Is FCaCl linear or bent?

Let ρ be the departure of the F–Ca–Cl angle of FCaCl from 180°, in radians, and model the bend as motion in a whole plane with radius ρ. In cm⁻¹,

H = −0.637∇² + V, V = 521ρ² + 715ρ⁴.

V was fitted to MP2/def2-TZVPP energies along a relaxed scan to ρ = 1.4 (rms error 2 cm⁻¹), and K = 0.637 comes from the mass-weighted length of that path's inner part; the rounded numbers define H. Its levels E(n, ℓ) have n radial nodes and angular momentum ℓ. Bound γ = 1 − 4[E(0,1) − E(0,0)]/[E(1,0) − E(0,0)], which is −1 for a harmonic linear molecule and +1 for a rigidly bent one. All claims are about this model, not about experiment.

Bounds, including derived ones, are rounded outwards (lower ones down, upper ones up). Slacks come from the printed numbers.

V is lowest at 180°, with harmonic quantum 2√(0.637·521) = 36.43. Put t = ρ². The uncertainty relation in sector ℓ is ⟨−∇²⟩⟨t⟩ ≥ (ℓ + 1)², so a line under V(t) gives a bound. V exceeds its tangent at t = b by 715(t − b)². For ℓ = 0, b = 0.03 gives −0.644 + 2√(0.637·563.9), so E(0,0) ≥ 37.26. For ℓ = 1, b = 0.06 gives −2.57 + 4√(0.637·606.8), so E(0,1) ≥ 76.0. For ℓ = 2, b = 0.09 gives −5.79 + 6√(0.637·649.7), so E(0,2) ≥ 116.2.

From above, the radial function ρ^p exp(−kt) has ⟨tʲ⟩ = (p + 1)…(p + j)/(2k)ʲ and kinetic energy 2Kk(1 + ℓ²/p), or 2Kk at ℓ = 0. For ℓ = 0, p = 0 and k = 15.5 give kinetic energy 19.7470 and ⟨V⟩ = 16.8065 + 1.4880, so E(0,0) ≤ 38.042. For ℓ = 1, p = 1 and k = 16 give kinetic energy 40.7680 and ⟨V⟩ = 32.5625 + 4.1895, so E(0,1) ≤ 77.520. For ℓ = 2, p = 2 and k = 16.5 give kinetic energy 63.0630 and ⟨V⟩ = 47.3636 + 7.8788, so E(0,2) ≤ 118.306.

Barta's bound, the least local energy Hψ/ψ of a nodeless radial function, can follow the shape of V. The function exp(−28.292t)(1 + 0.704t)^19 has local energy

(38.006 + 55.6029t − 29.6769t² + 254.12t³ + 354.365t⁴)/(1 + 0.704t)²,

which dips to 38.0060 at t = 0 and 38.0072 at t = 0.081. The table gives its minimum, checked by Sturm's theorem, and each bound's slack, which is its distance to the opposite bound in the last row of the final table, relative to the zero-point energy 38.03.

ℓ | Barta's function | bound | slack | slack of the tangent | slack from above
0 | exp(−28.292t)(1 + 0.704t)^19 | 38.005 | 0.062% | 2.0% | 0.035%
1 | ρ exp(−30.171t)(1 + 0.599t)^25 | 77.438 | 0.13% | 3.9% | 0.086%
2 | ρ² exp(−36.564t)(1 + 0.422t)^50 | 118.205 | 0.12% | 5.4% | 0.15%

E(1,0) has a node, so Barta's bound does not reach it. Write V = −12.0835 + 706.9ρ² + 715(ρ² − 0.13)², and replace the square of R = ρ² − 0.13 by RPR ≤ R², where P projects on N states of the oscillator in front, as Bazley and Fox do. That lowers every level and leaves a finite matrix. With Ritz values from above, in N + 1 states:

N | E(0,0) | E(0,1) | E(0,2) | E(1,0) | γ | time
1 | [37.44, 38.04] | [76.2, 77.6] | [116.3, 118.4] | [115.9, 119.8] | [−1.07, −0.85] | 10 ms
2 | [38.0251, 38.0287] | [77.4843, 77.4873] | [118.2463, 118.2498] | [117.1, 119.8] | [−0.997, −0.929] | 10 ms
3 | [38.02823, 38.02860] | [77.4858, 77.4873] | [118.2466, 118.2496] | [119.6128, 119.6182] | [−0.93465, −0.93441] | 10 ms
4 | [38.028586, 38.028587] | [77.487190, 77.487195] | [118.24937, 118.24942] | [119.6132, 119.6179] | [−0.93462, −0.93449] | 10 ms
5 | [38.028586, 38.028587] | [77.487192, 77.487195] | [118.24941, 118.24942] | [119.61762, 119.61770] | [−0.934506, −0.934503] | 10 ms

So in this model FCaCl is close to the linear limit. E(1,0) − E(0,2), which is zero for an oscillator, lies in [1.3682, 1.3683]; first order in 715ρ⁴ gives 2·715·0.637/521 = 1.75.

Gaps and ratios use the printed bounds unless stated. Intermediate decimals and uncertified values are each rounded from full precision. The verdict uses the row N = 5.